Temple's inequality for a Coulomb-plus-quadratic potential in five dimensions

(a) A particle in five dimensions has H = −∇² + V with V = 2r² − 2/r (ħ²/2m = 1). E₀ is its lowest energy with angular momentum ℓ = 1. Enclose E₀ from the mean and variance of H in simple states, with a proved bound on the next level.
(b) As in (a), with V = 2r² − 16/r.

Bounds are rounded outwards (lower ones down, upper ones up), ρ is rounded down, and energy variances are rounded up. Gaps and percentages come from the rounded numbers as printed.

(a) Writing ψ = rYf(r), with Y a spherical harmonic, makes f a radial function in 7 dimensions, with ∇²f = f″ + 6f′/r and weight r⁶.

Let E₁ be the next level in this sector. The isotonic potential V₀ = 49r²/25 − 141/(100r²) has levels eₙ = (7/5)(4n + 32/5). Since
  r²(V − V₀ + 3/4) = r⁴/25 + 3r²/4 − 2r + 141/100 = (100/141)(r − 141/100)² + r⁴/25 + 23r²/564 ≥ 0
min–max gives E₁ ≥ 364/25 − 3/4 = 1381/100.

If E₁ ≥ ρ, then (H − E₀)(H − ρ) ≥ 0, so a state of mean energy η < ρ and variance σ² gives Temple's bounds η − σ²/(ρ − η) ≤ E₀ ≤ η. Take ρ = 41/3.

For f = φ = r^(5/2) e^(−4r), (H + 16)f = (2r² + 42/r − 75/(4r²))φ. Averaging over the normalized φ², ⟨rⁿ⁺¹⟩/⟨rⁿ⟩ = (n + 12)/8, so ⟨1/r⁴⟩ = 256/495, ⟨1/r³⟩ = 256/495, ⟨1/r²⟩ = 32/55, ⟨1/r⟩ = 8/11, ⟨r⟩ = 3/2, ⟨r²⟩ = 39/16 and ⟨r⁴⟩ = 4095/512. Then
  (f, (H + 16)f) = ⟨2r² + 42/r − 75/(4r²)⟩ = 39/8 + 336/11 − 120/11 = 2157/88
  ‖(H + 16)f‖² = ⟨4r⁴ + 168r − 75 + 1764/r² − 1575/r³ + 5625/(16r⁴)⟩ = 4095/128 + 252 − 75 + 56448/55 − 8960/11 + 2000/11 = 385659/640
so η = −16 + 2157/88 = 749/88 and σ² = 385659/640 − (2157/88)² < 1.79. Thus E₀ ≥ 749/88 − 1.79/(41/3 − 749/88) > 8.164.

So 8.164 ≤ E₀ ≤ 8.512, a gap of 6.5% of the kinetic energy (5.34). Numerically (uncertified) E₀ ≈ 8.4365. On the same scale the lower bound misses it by 5.1%, and the upper by 1.4%. Weinstein's η − σ, which is first order in σ, gives only E₀ ≥ 7.173 for this state.

(b) The Coulomb potential V₀ = −24/r has levels eₙ = −144/(n + 3)². Since
  r(V − V₀ − 75/8) = 2r³ − 75r/8 + 8 = (r − 5/4)²(2r + 5) + 3/16 ≥ 0
min–max gives E₁ ≥ −9 + 75/8 = 3/8.

Take ρ = 3/8.

For f = φ = e^(−10r/3), (H + 100/9)f = (2r² + 4/r)φ. Averaging over the normalized φ², ⟨rⁿ⁺¹⟩/⟨rⁿ⟩ = 3(n + 7)/20, so ⟨1/r²⟩ = 40/27, ⟨1/r⟩ = 10/9, ⟨r⟩ = 21/20, ⟨r²⟩ = 63/50 and ⟨r⁴⟩ = 5103/2000. Then
  (f, (H + 100/9)f) = ⟨2r² + 4/r⟩ = 63/25 + 40/9 = 1567/225
  ‖(H + 100/9)f‖² = ⟨4r⁴ + 16r + 16/r²⟩ = 5103/500 + 84/5 + 640/27 = 684581/13500
so η = −100/9 + 1567/225 = −311/75 and σ² = 684581/13500 − (1567/225)² < 2.21. Thus E₀ ≥ −311/75 − 2.21/(3/8 + 311/75) > −4.636.

For f = (1 + 2r)φ with φ = e^(−4r), (H + 4)f = (4r³ + 2r² − 24r + 20 − 4/r)φ. Averaging over the normalized φ², ⟨rⁿ⁺¹⟩/⟨rⁿ⟩ = (n + 7)/8, so ⟨1/r²⟩ = 32/15, ⟨1/r⟩ = 4/3, ⟨r⟩ = 7/8, ⟨r²⟩ = 7/8, ⟨r³⟩ = 63/64, ⟨r⁴⟩ = 315/256, ⟨r⁵⟩ = 3465/2048 and ⟨r⁶⟩ = 10395/4096. Then
  ‖f‖² = ⟨4r² + 4r + 1⟩ = 7/2 + 7/2 + 1 = 8
  (f, (H + 4)f) = ⟨8r⁴ + 8r³ − 46r² + 16r + 12 − 4/r⟩ = 315/32 + 63/8 − 161/4 + 14 + 12 − 16/3 = −179/96
  ‖(H + 4)f‖² = ⟨16r⁶ + 16r⁵ − 188r⁴ + 64r³ + 624r² − 976r + 592 − 160/r + 16/r²⟩ = 10395/256 + 3465/128 − 14805/64 + 63 + 546 − 854 + 592 − 640/3 + 512/15 = 5309/1280
so η = −4 + (−179/96)/8 = −3251/768 and σ² = (5309/1280)/8 − (179/768)² < 0.465. Thus E₀ ≥ −3251/768 − 0.465/(3/8 + 3251/768) > −4.334.

So −4.334 ≤ E₀ ≤ −4.233, a gap of 0.90% of the kinetic energy (11.2). Numerically (uncertified) E₀ ≈ −4.2670. On the same scale the lower bounds −4.636 and −4.334 miss it by 3.3% and 0.60%, and the upper bounds −4.146 and −4.233 by 1.1% and 0.30%. Weinstein's η − σ, which is first order in σ, gives only E₀ ≥ −4.915 for the last state.